Order of two Bloch levels at M in a simple cubic lattice with space group P4̄3m

A particle in the infinite continuum has H = −∇² + V, with

V = 3 C₁ + 0.6 C₂
C₁ = sin x sin y sin z
C₂ = cos 2x cos y + cos 2x cos z + cyclic

Lengths are in units of a/2π and energies of (2πħ/a)²/2m, for a cube of side a. Reciprocal vectors G = (h, j, l) have integer entries, and |G|² = h² + j² + l².

At Bloch vector k = (1/2, 1/2, 0), sector A is odd under (x, y, z) → (−y, −x, z) and (−x, −y, z). Sector B is even under (−y, −x, z), and odd under (−x, y, −z). Bound their lowest levels, E_A and E_B, and Δ = E_B − E_A. “+ cyclic” adds the two images, under x → y → z → x, of all the terms before it in its sum.

Bounds and percentage ranges are rounded outwards (lower limits down, upper ones up), and each term in a sum's upper bound is rounded up. Percentages, and bounds on Δ for this V, come from the printed numbers.

Term by term V ≥ −(3×1 + 0.6×6) = −6.6, and subdividing the cell proves V ≥ v = −3.61.

Sector A has symmetrized waves of kinetic energy 0.5, 1.5, 1.5, …, of which ten are needed.

function | kinetic energy t | mean square
f₁ = sin(x/2 + y/2) | 0.5 | 1/2
f₂ = sin(x/2 + y/2) sin z | 1.5 | 1/4
f₃ = sin(3x/2 + y/2) + sin(x/2 + 3y/2) | 2.5 | 1
f₄ = sin(3x/2 − y/2) sin z − sin(x/2 − 3y/2) sin z | 3.5 | 1/2
f₅ = sin(3x/2 − y/2) cos z − sin(x/2 − 3y/2) cos z | 3.5 | 1/2
f₆ = sin(3x/2 + 3y/2) sin z | 5.5 | 1/4
f₇ = sin(5x/2 − y/2) − sin(x/2 − 5y/2) | 6.5 | 1
f₈ = sin(3x/2 + y/2) cos 2z + sin(x/2 + 3y/2) cos 2z | 6.5 | 1/2
f₉ = sin(5x/2 + y/2) cos z + sin(x/2 + 5y/2) cos z | 7.5 | 1/2
f₁₀ = sin(5x/2 + 3y/2) + sin(3x/2 + 5y/2) | 8.5 | 1

C₁f₁ = (1/4) f₂ + (1/4) f₄ − (1/4) f₆
C₂f₁ = −(1/4) f₃ − (1/2) f₅ + (1/4) f₇ + (1/2) f₈ + (1/2) f₉ + (1/4) f₁₀
Vf₁ = 0.75 f₂ − 0.15 f₃ + 0.75 f₄ − 0.3 f₅ − 0.75 f₆ + 0.15 f₇ + 0.3 f₈ + 0.3 f₉ + 0.15 f₁₀

So f₁ has energy θ = 0.5, and squared couplings (after normalization) w₂ = 0.75²/2 = 0.28125, w₃ = 0.15²×2 = 0.045, w₄ = 0.75² = 0.5625, w₅ = 0.3² = 0.09, w₆ = 0.75²/2 = 0.28125, w₇ = 0.15²×2 = 0.045, w₈ = 0.3² = 0.09, w₉ = 0.3² = 0.09 and w₁₀ = 0.15²×2 = 0.045. W = V − v is nonnegative with mean 3.61 in f₁, so Cauchy–Schwarz gives W ≥ |Wf₁⟩⟨Wf₁|/⟨f₁, Wf₁⟩ (Aronszajn). This rank-one term lifts the lowest level of −∇² + v from −3.11 to at least E, for any E between that and the next level, −2.11, at which Σ w/(t + v − E) ≤ 3.61²/(E + 3.11) − 3.61. At E = −2.15 the left side is 0.28125/0.04 + 0.045/1.04 + 0.6525/2.04 + 0.28125/4.04 + 0.135/5.04 + 0.09/6.04 + 0.045/7.04 ≤ 7.032 + 0.044 + 0.320 + 0.070 + 0.027 + 0.015 + 0.007 = 7.515 and the right is at least 9.965, so E_A ≥ −2.15. V averages 0 in f₂, so f₁ + u f₂ has energy (0.5 + 0.75 u + 0.75 u²)/(1 + 0.5 u²), and u = −0.61 gives E_A ≤ 0.28.

Sector B starts at t = 0.5, 1.5, 1.5, …, of which twelve are needed.

function | t | mean square
g₁ = sin(x/2) sin(y/2) | 0.5 | 1/4
g₂ = cos(x/2) cos(y/2) sin z | 1.5 | 1/8
g₃ = sin(3x/2) sin(y/2) + sin(x/2) sin(3y/2) | 2.5 | 1/2
g₄ = sin(3x/2) sin(y/2) cos z + sin(x/2) sin(3y/2) cos z | 3.5 | 1/4
g₅ = cos(3x/2) cos(y/2) sin z + cos(x/2) cos(3y/2) sin z | 3.5 | 1/4
g₆ = sin(3x/2) sin(3y/2) | 4.5 | 1/4
g₇ = sin(x/2) sin(y/2) cos 2z | 4.5 | 1/8
g₈ = cos(3x/2) cos(3y/2) sin z | 5.5 | 1/8
g₉ = sin(5x/2) sin(y/2) + sin(x/2) sin(5y/2) | 6.5 | 1/2
g₁₀ = sin(3x/2) sin(y/2) cos 2z + sin(x/2) sin(3y/2) cos 2z | 6.5 | 1/4
g₁₁ = sin(5x/2) sin(y/2) cos z + sin(x/2) sin(5y/2) cos z | 7.5 | 1/4
g₁₂ = sin(5x/2) sin(3y/2) + sin(3x/2) sin(5y/2) | 8.5 | 1/2

C₁g₁ = (1/4) g₂ − (1/4) g₅ + (1/4) g₈
C₂g₁ = (1/4) g₃ − (1/2) g₄ − (1/2) g₆ − g₇ − (1/4) g₉ + (1/2) g₁₀ + (1/2) g₁₁ + (1/4) g₁₂
Vg₁ = 0.75 g₂ + 0.15 g₃ − 0.3 g₄ − 0.75 g₅ − 0.3 g₆ − 0.6 g₇ + 0.75 g₈ − 0.15 g₉ + 0.3 g₁₀ + 0.3 g₁₁ + 0.15 g₁₂

Here θ = 0.5, and w₂ = 0.75²/2 = 0.28125, w₃ = 0.15²×2 = 0.045, w₄ = 0.3² = 0.09, w₅ = 0.75² = 0.5625, w₆ = 0.3² = 0.09, w₇ = 0.6²/2 = 0.18, w₈ = 0.75²/2 = 0.28125, w₉ = 0.15²×2 = 0.045, w₁₀ = 0.3² = 0.09, w₁₁ = 0.3² = 0.09 and w₁₂ = 0.15²×2 = 0.045. Now W has mean 3.61, and E = −2.15 lies between −3.11 and −2.11. The sum is 0.28125/0.04 + 0.045/1.04 + 0.6525/2.04 + 0.27/3.04 + 0.28125/4.04 + 0.135/5.04 + 0.09/6.04 + 0.045/7.04 ≤ 7.032 + 0.044 + 0.320 + 0.089 + 0.070 + 0.027 + 0.015 + 0.007 = 7.604, against 3.61²/0.96 − 3.61 ≥ 9.965, so E_B ≥ −2.15. V averages −0.3 in g₂, so g₁ + u g₂ has energy (0.5 + 0.75 u + 0.6 u²)/(1 + 0.5 u²), and u = −0.76 gives E_B ≤ 0.22.

So far −2.43 ≤ Δ ≤ 2.37, which leaves the order open. Now let P project on a sector's n functions of least kinetic energy, listed above or not. Ritz's upper bound ignores the rest. Schur's lower bound keeps the couplings to them, but lowers V to −3.61 among them. Aronszajn's lowers W = V + 3.61 ≥ 0 to WP(PWP)⁻¹PW, and also bounds the second level, which Temple's inequality needs.

sector | n | Ritz (upper) | Schur | Aronszajn | Temple | (upper − best lower)/splitting | time
A | 1 | 0.50 | −2.24 | −2.15 | no bound | 4.6×10⁴% | 5 ms
A | 3 | 0.28 | −1.40 | −1.20 | no bound | 2.6×10⁴% | 4 ms
A | 9 | 0.01 | −0.36 | −0.29 | −1.38 | 5227% | 6 ms
A | 20 | −0.103 | −0.166 | −0.160 | −0.395 | 993% | 9 ms
A | 49 | −0.1412 | −0.1434 | −0.1433 | −0.1627 | 37% | 16 ms
A | 117 | −0.142869 | −0.142911 | −0.142910 | −0.143611 | 0.71% | 51 ms
A | 264 | −0.14290499 | −0.14290509 | −0.14290509 | −0.14290810 | 0.0017% | 0.2 s
B | 1 | 0.50 | −2.24 | −2.15 | no bound | 4.6×10⁴% | 5 ms
B | 3 | 0.22 | −1.41 | −1.19 | no bound | 2.5×10⁴% | 5 ms
B | 9 | −0.02 | −0.25 | −0.23 | −1.78 | 3659% | 6 ms
B | 23 | −0.1415 | −0.1512 | −0.1507 | −0.2631 | 160% | 8 ms
B | 55 | −0.14841 | −0.14869 | −0.14868 | −0.15516 | 4.7% | 16 ms
B | 124 | −0.14864409 | −0.14864490 | −0.14864489 | −0.14868204 | 0.014% | 44 ms
B | 276 | −0.14864482 | −0.14864483 | −0.14864484 | −0.14864485 | 0.00017% | 0.2 s

Hence −0.00573984 ≤ Δ ≤ −0.00573973, and B is lower. Among all the levels at this k (uncertified), E_A is shared by bands 3 and 4 and E_B is band 2.

First-order perturbation theory gives Δ = 0, missing the splitting. Second order gives 0.5 − 0.28125/1 − 0.045/2 − 0.6525/3 − 0.28125/5 − 0.135/6 − 0.09/7 − 0.045/8 ≈ −0.118482 for A, which is provably too high, by 425% to 426% of |Δ|. For B it gives 0.5 − 0.28125/1 − 0.045/2 − 0.6525/3 − 0.27/4 − 0.28125/5 − 0.135/6 − 0.09/7 − 0.045/8 ≈ −0.185982, which is provably too low, by 650% to 651% of |Δ|.

By Hellmann–Feynman, ⟨C⟩ is a level's slope in that term's amplitude. Every term has mean 0 in f₁ and g₁. The means in the converged states are uncertified, and the last column is proved.

term | mean in state A | in state B | Δ without the term
C₁ | −0.36 | −0.33 | [−0.154, −0.153]
C₂ | −0.33 | −0.46 | [−0.000001, 0.000001]